Where Temple's bound loses for ¹A′ and ³A′ in LiH₂³⁺ (isosceles triangle with apex angle 150°, R = 1.25 bohr)

Two electrons move in the continuum around fixed nuclei: Li and H(2) are each a distance R from H(1), at an angle of 150°, where R = 1.25. In atomic units Ĥ = h₁ + h₂ + 1/r₁₂, with h = −∇²/2 − 3/r_Li − 1/r_H(1) − 1/r_H(2). Energies omit the nuclear repulsion, 1/1.25 + 3/1.25 + 3/2.415 ≈ 4.442. The point group is Cs, with Li at (0.73, 0, 0), H(1) at (−0.50, −0.21, 0) and H(2) at (−1.68, 0.21, 0). In each of the sectors ¹A′ (totally symmetric) and ³A′, the levels are E₀ ≤ E₁ ≤ …, with each multiplet counted once. How is a trial function's residual spread over kinetic energy, and what does weighting it gain?

Bounds are rounded outwards (lower ones and ρ down, upper ones up), and gaps and percentages come from the printed numbers. Gaps, w and w·m are rounded up, and shares of ‖r‖² down.

Certified lower bounds on the levels of h include −5.740 (1a′), −3.032 (2a′), −2.170 (3a′) and −1.909 (4a′). Their sums bound the levels of Ĥ, as the repulsion is positive. Bazley's projection, 1/r₁₂ ≥ (Q r₁₂ Q)⁻¹ with Q spanned by the pairs of 37 orbitals, restores part of it:

sector | some low configurations without repulsion | Bazley's E₀ ≥ | Bazley's E₁ ≥
¹A′ | (1a′)² −11.480, 1a′ 2a′ −8.772, 1a′ 3a′ −7.910 | −9.915 | −8.028
³A′ | 1a′ 2a′ −8.772, 1a′ 3a′ −7.910, 1a′ 4a′ −7.649 | −8.126 | −7.258

For a normalized ψ of K symmetrized correlated Gaussians, λ = ⟨Ĥ⟩ is an upper bound and r = (Ĥ − λ)ψ is the residual. If λ < ρ ≤ E₁, then (Ĥ − E₀)(Ĥ − ρ) ≥ 0, which gives Temple's E₀ ≥ λ − ‖r‖²/(ρ − λ). Even with half its kinetic energy, h is certified to stay above −11. So with T the electrons' kinetic energy and any s > 0, Ĥ + c ≥ (T + s)/2 for c = 22 + s/2. Dividing the product by Ĥ + c discounts the residual's short wavelengths, and gives the weighted bound E₀ ≥ λ − μ(ρ + c)/(ρ − λ) for a certified μ ≥ 2⟨r|(T + s)⁻¹|r⟩. Both norms are rounded up far enough to cover the rounding of λ.

Both norms come from m(t) = ⟨r|exp(−tT)|r⟩, in which kinetic energies above about 1/t are damped: ‖r‖² = m(0), and μ must be at least 2∫exp(−st)m(t)dt over t > 0. That integrand is convex, so trapezoids overestimate it, and any μ ≥ Σ w·m will do. The weight w is exp(−st) times the lengths of the intervals beside t, with 2/s for the unbounded one. Each sector's first table has m for several bases, and that sum for the largest, all rounded up. Its second compares some smaller bases' gaps with their error, estimated by the height δ of their λ above the best one.

¹A′ has ρ = −8.028, s = 5 and c = 24.5:

t | m, K = 16 | m, K = 64 | m, K = 256 | w | w·m
0 | 7.71 | 1.17 | 0.302 | 2.00×10⁻⁷ | 6.04×10⁻⁸
2×10⁻⁷ | not computed | not computed | 0.0397 | 1.00×10⁻⁶ | 3.97×10⁻⁸
1×10⁻⁶ | not computed | not computed | 0.00564 | 4.80×10⁻⁶ | 2.71×10⁻⁸
5×10⁻⁶ | not computed | 0.124 | 0.00135 | 1.90×10⁻⁵ | 2.57×10⁻⁸
2×10⁻⁵ | not computed | 0.0540 | 0.000572 | 9.50×10⁻⁵ | 5.44×10⁻⁸
0.0001 | 1.56 | 0.0191 | 0.000227 | 0.000480 | 1.09×10⁻⁷
0.0005 | 0.473 | 0.00553 | 8.72×10⁻⁵ | 0.00190 | 1.66×10⁻⁷
0.002 | 0.165 | 0.00189 | 3.19×10⁻⁵ | 0.00941 | 3.01×10⁻⁷
0.01 | 0.0355 | 0.000457 | 7.35×10⁻⁶ | 0.0457 | 3.36×10⁻⁷
0.05 | 0.00675 | 7.70×10⁻⁵ | 9.55×10⁻⁷ | 0.148 | 1.42×10⁻⁷
0.2 | 0.00120 | 1.18×10⁻⁵ | 9.97×10⁻⁸ | 0.203 | 2.03×10⁻⁸

The sum is at most 1.29×10⁻⁶. With μ = 1.29×10⁻⁶ and λ = −9.7759193 the gap is 1.29×10⁻⁶·16.472/1.7479193 ≤ 0.0000122, against Temple's 0.302/1.7479193 ≤ 0.173. So E₀ ∈ [−9.7759315, −9.7759193].

K | λ | δ | ‖r‖² | μ | Temple gap/δ | weighted gap/δ
4 | −9.707 | 0.0689 | 23.0 | 0.127 | 199 | 18
8 | −9.759 | 0.0169 | 13.2 | 0.0332 | 451 | 19
16 | −9.7730 | 0.00292 | 7.71 | 0.00685 | 1513 | 22
32 | −9.77553 | 0.000389 | 3.48 | 0.000949 | 5119 | 23
64 | −9.775886 | 3.33×10⁻⁵ | 1.17 | 8.55×10⁻⁵ | 20102 | 24

³A′ has ρ = −7.258, s = 5 and c = 24.5:

t | m, K = 16 | m, K = 64 | m, K = 256 | w | w·m
0 | 6.96 | 1.47 | 0.304 | 1.00×10⁻⁶ | 3.04×10⁻⁷
1×10⁻⁶ | not computed | not computed | 0.0190 | 5.00×10⁻⁶ | 9.50×10⁻⁸
5×10⁻⁶ | not computed | not computed | 0.00498 | 1.90×10⁻⁵ | 9.47×10⁻⁸
2×10⁻⁵ | not computed | 0.249 | 0.00198 | 9.50×10⁻⁵ | 1.89×10⁻⁷
0.0001 | 2.27 | 0.119 | 0.000844 | 0.000480 | 4.06×10⁻⁷
0.0005 | 0.901 | 0.0307 | 0.000360 | 0.00190 | 6.84×10⁻⁷
0.002 | 0.454 | 0.00809 | 0.000152 | 0.00941 | 1.44×10⁻⁶
0.01 | 0.127 | 0.00198 | 4.51×10⁻⁵ | 0.0457 | 2.07×10⁻⁶
0.05 | 0.0276 | 0.000398 | 7.64×10⁻⁶ | 0.148 | 1.14×10⁻⁶
0.2 | 0.00519 | 5.29×10⁻⁵ | 8.46×10⁻⁷ | 0.203 | 1.72×10⁻⁷

The sum is at most 6.60×10⁻⁶. With μ = 6.60×10⁻⁶ and λ = −8.112577 the gap is 6.60×10⁻⁶·17.242/0.854577 ≤ 0.000134, against Temple's 0.304/0.854577 ≤ 0.356. So E₀ ∈ [−8.112711, −8.112577].

K | λ | δ | ‖r‖² | μ | Temple gap/δ | weighted gap/δ
2 | −7.858 | 0.255 | 25.0 | 0.385 | 163 | 43
4 | −8.005 | 0.108 | 17.7 | 0.140 | 219 | 30
8 | −8.072 | 0.0406 | 12.7 | 0.0681 | 384 | 36
16 | −8.102 | 0.0106 | 6.96 | 0.0188 | 778 | 36
32 | −8.1109 | 0.00168 | 2.94 | 0.00345 | 2052 | 42

At most 2.72 m(t) of ‖r‖² can lie at kinetic energies T < 1/t, so the rest lies higher. That share is shown for the largest basis, using a lower bound on its ‖r‖². The table also gives the factors by which the error and the two norms fall as K grows, and the enclosure's width relative to the ionization energy (the ion's ground energy, from a separate trial function, less this level's upper bound: −5.735 + 9.775 = 4.040 for ¹A′, −5.735 + 8.112 = 2.377 for ³A′).

sector | share of ‖r‖² | K | δ falls by | μ by | ‖r‖² by | width | seconds for the largest basis
¹A′ | 1 − 2.72·0.00564/0.301 ≥ 94% at T > 1000000 | 16 → 64 | 88 | 80 | 6.6 | 0.00030% | 31
³A′ | 1 − 2.72·0.0190/0.303 ≥ 82% at T > 1000000 | 8 → 32 | 24 | 20 | 4.3 | 0.0056% | 29